Ground-state bootstrap of a loop of three Josephson junctions

Superconducting islands 1 and 2 and the ground, 0, are joined by the junctions 1–0 (area 0.5), 1–2 (two pairs at a time) and 2–0. A junction of the default area, 1, has capacitance C and Josephson energy 6, in units of e²/2C. H = 4nᵀc⁻¹n + V, where c is the capacitance matrix in units of C, nⱼ = −i ∂/∂φⱼ counts Cooper pairs, with no cut-off, and
  V = −3 cos φ₁ − 6 cos φ₂ − 6 cos(2φ₁ − 2φ₂).
Bound the ground energy E₀ on both sides.

Bounds, including derived ones, are rounded outwards (lower ones down, upper ones up). Gaps and growth factors come from the printed numbers.

Here c = [1.5, −1; −1, 2], so the charging energy is 4n₁² + 4n₁n₂ + 3n₂². The ground state is invariant under (φ₁, φ₂) → (−φ₁, −φ₂). For an angle θ, write i[H, θ] = 2κm with [θ, m] = i, and V′ = i[m, V]. The stationarity of m sin tθ is the recursion 2κt⟨m cos tθ m⟩ = ⟨V′ sin tθ⟩ − ½κt³⟨cos tθ⟩. For instance, at t = 1:
  θ = 2φ₁ − 2φ₂: κ = 12, m = (2n₁ − n₂)/6, V′ = sin φ₁ − sin φ₂ + 6 sin(2φ₁ − 2φ₂)
    ⟨m cos θ m⟩ = (6 + ⟨cos(2φ₁ − φ₂)⟩ + ⟨cos(φ₁ − 2φ₂)⟩ − 12⟨cos(2φ₁ − 2φ₂)⟩ − ⟨cos(3φ₁ − 2φ₂)⟩ − ⟨cos(2φ₁ − 3φ₂)⟩ − 6⟨cos(4φ₁ − 4φ₂)⟩)/48
  θ = φ₁: κ = 4, m = n₁ + 0.5n₂, V′ = 3 sin φ₁ + 3 sin φ₂ + 6 sin(2φ₁ − 2φ₂)
    ⟨m cos θ m⟩ = (3 − 4⟨cos φ₁⟩ − 3⟨cos 2φ₁⟩ − 3⟨cos(φ₁ + φ₂)⟩ + 3⟨cos(φ₁ − φ₂)⟩ + 6⟨cos(φ₁ − 2φ₂)⟩ − 6⟨cos(3φ₁ − 2φ₂)⟩)/16
  θ = φ₂: κ = 3, m = (2n₁ + 3n₂)/3, V′ = 2 sin φ₁ + 6 sin φ₂ − 4 sin(2φ₁ − 2φ₂)
    ⟨m cos θ m⟩ = (6 − 3⟨cos φ₂⟩ − 2⟨cos(φ₁ + φ₂)⟩ + 2⟨cos(φ₁ − φ₂)⟩ − 6⟨cos 2φ₂⟩ + 4⟨cos(2φ₁ − φ₂)⟩ − 4⟨cos(2φ₁ − 3φ₂)⟩)/12

For a real periodic F, H is the local energy ε = (H exp F)/exp F plus a positive form in the operators ∂ⱼ − ∂ⱼF. Take
  F = 0.38 cos φ₁ + 0.79 cos φ₂ + 0.34 cos(2φ₁ − 2φ₂)
  ∂₁F = −0.38 sin φ₁ − 0.68 sin(2φ₁ − 2φ₂)
  ∂₂F = −0.79 sin φ₂ + 0.68 sin(2φ₁ − 2φ₂)
  ε = −1.91855 − 1.48 cos φ₁ − 3.63 cos φ₂ + 0.2888 cos 2φ₁ + 0.6004 cos(φ₁ + φ₂) − 0.6004 cos(φ₁ − φ₂) + 0.93615 cos 2φ₂ − 0.5372 cos(2φ₁ − φ₂) − 0.5168 cos(φ₁ − 2φ₂) − 1.92 cos(2φ₁ − 2φ₂) + 0.5168 cos(3φ₁ − 2φ₂) + 0.5372 cos(2φ₁ − 3φ₂) + 0.6936 cos(4φ₁ − 4φ₂)
A sum of squares proves ε ≥ −7.7, so E₀ ≥ −7.7. With more harmonics,
  F = 0.4 cos φ₁ + 1.03 cos φ₂ − 0.02 cos(φ₁ + φ₂) + 0.53 cos(φ₁ − φ₂) − 0.05 cos 2φ₂ + 0.27 cos(2φ₁ − 2φ₂) − 0.01 cos(4φ₁ − 4φ₂)
  ε = −2.7897 − 1.8429 cos φ₁ − 2.977 cos φ₂ + 0.3634 cos 2φ₁ + 0.657 cos(φ₁ + φ₂) − 0.1026 cos(φ₁ − φ₂) + 1.00195 cos 2φ₂ − 0.048 cos(2φ₁ + φ₂) − 0.1322 cos(2φ₁ − φ₂) − 0.183 cos(φ₁ + 2φ₂) + 0.1939 cos(φ₁ − 2φ₂) − 0.309 cos 3φ₂ − 0.0108 cos(3φ₁ − φ₂) + 0.0022 cos(2φ₁ + 2φ₂) − 2.27385 cos(2φ₁ − 2φ₂) + 0.01 cos(φ₁ + 3φ₂) − 0.0422 cos(φ₁ − 3φ₂) + 0.015 cos 4φ₂ + 0.432 cos(3φ₁ − 2φ₂) + 0.5562 cos(2φ₁ − 3φ₂) − 0.004 cos(4φ₁ − 2φ₂) + 0.9222 cos(3φ₁ − 3φ₂) − 0.054 cos(2φ₁ − 4φ₂) + 0.0412 cos(4φ₁ − 3φ₂) + 0.032 cos(3φ₁ − 4φ₂) + 0.0008 cos(5φ₁ − 3φ₂) − 0.0426 cos(4φ₁ − 4φ₂) − 0.0008 cos(3φ₁ − 5φ₂) − 0.032 cos(5φ₁ − 4φ₂) − 0.0412 cos(4φ₁ − 5φ₂) − 0.0636 cos(5φ₁ − 5φ₂) + 0.004 cos(4φ₁ − 6φ₂) − 0.0648 cos(6φ₁ − 6φ₂) + 0.0024 cos(8φ₁ − 8φ₂)
Now ε ≥ −6.91, so E₀ ≥ −6.91.

At level L, an operator O combines products of up to L of V's exponentials, and of up to L − 1 with one nⱼ. Every state has ⟨O†O⟩ ≥ 0, and the ground state is stationary and has ⟨O†[H, O]⟩ ≥ 0 too. The least and greatest ⟨H⟩ that they allow bound E₀, by exactly checked semidefinite duals. The gap is from the lower bound to the best trial energy, relative to the energy gained from V, −E₀ ≈ 6.36.

L | operators | lower, from ⟨O†O⟩ alone | lower | upper | gap | seconds
1 | 9 | −7.75 | −7.30 | none | 0.15 | 0.08
2 | 39 | −6.392 | −6.370 | −1.62 | 0.0018 | 0.8
3 | 103 | −6.3633 | −6.35885 | −2.81 | 1.7×10⁻⁵ | 17

Trial states give E₀ ≤ −4.60 (a product state) and E₀ ≤ −6.35874 (all |nⱼ| ≤ 15). With constraints left out at level 2:

restriction | lower | distance from the best trial energy grows by
no exponential multiplies an nⱼ | −6.47 | ×9.9
no product of two exponentials | −6.52 | ×14
no new operator uses 2φ₁ − 2φ₂ | −6.50 | ×13
no new operator uses φ₁ | −6.49 | ×12
no new operator uses φ₂ | −6.50 | ×13

The constraints bound other means too. The last two columns are uncertified.

mean of | certified at level 2, with ⟨H⟩ ≤ the trial energy | an optimum of ⟨O†O⟩ ≥ 0 at level 1 | product state
cos φ₁ | [0.709, 0.741] | 0.74 | 0.66
cos(2φ₁ − 2φ₂) | [0.503, 0.519] | 0.56 | 0.12
cos φ₂ | [0.7797, 0.7894] | 0.78 | 0.80
n₁² | [0.730, 0.787] | 0.51 | 0.31
n₁n₂ | [−0.604, −0.557] | −0.37 | 0 within 10⁻⁴
n₂² | [0.940, 0.988] | 0.67 | 0.55

O = −0.4 sin φ₁ − sin φ₂ has zero mean, ⟨O[H, O]⟩ ≤ 3.502 and ⟨O²⟩ ≥ 0.523, so E₁ − E₀ ≤ 6.696 (diagonalization gives 4.091). Second-order perturbation theory gives −8.63, which is provably too low. The harmonic approximation min V + ½Σω, with min V ≈ −15 and ω ≈ 6.93, 12.49, gives −5.29, which is provably too high.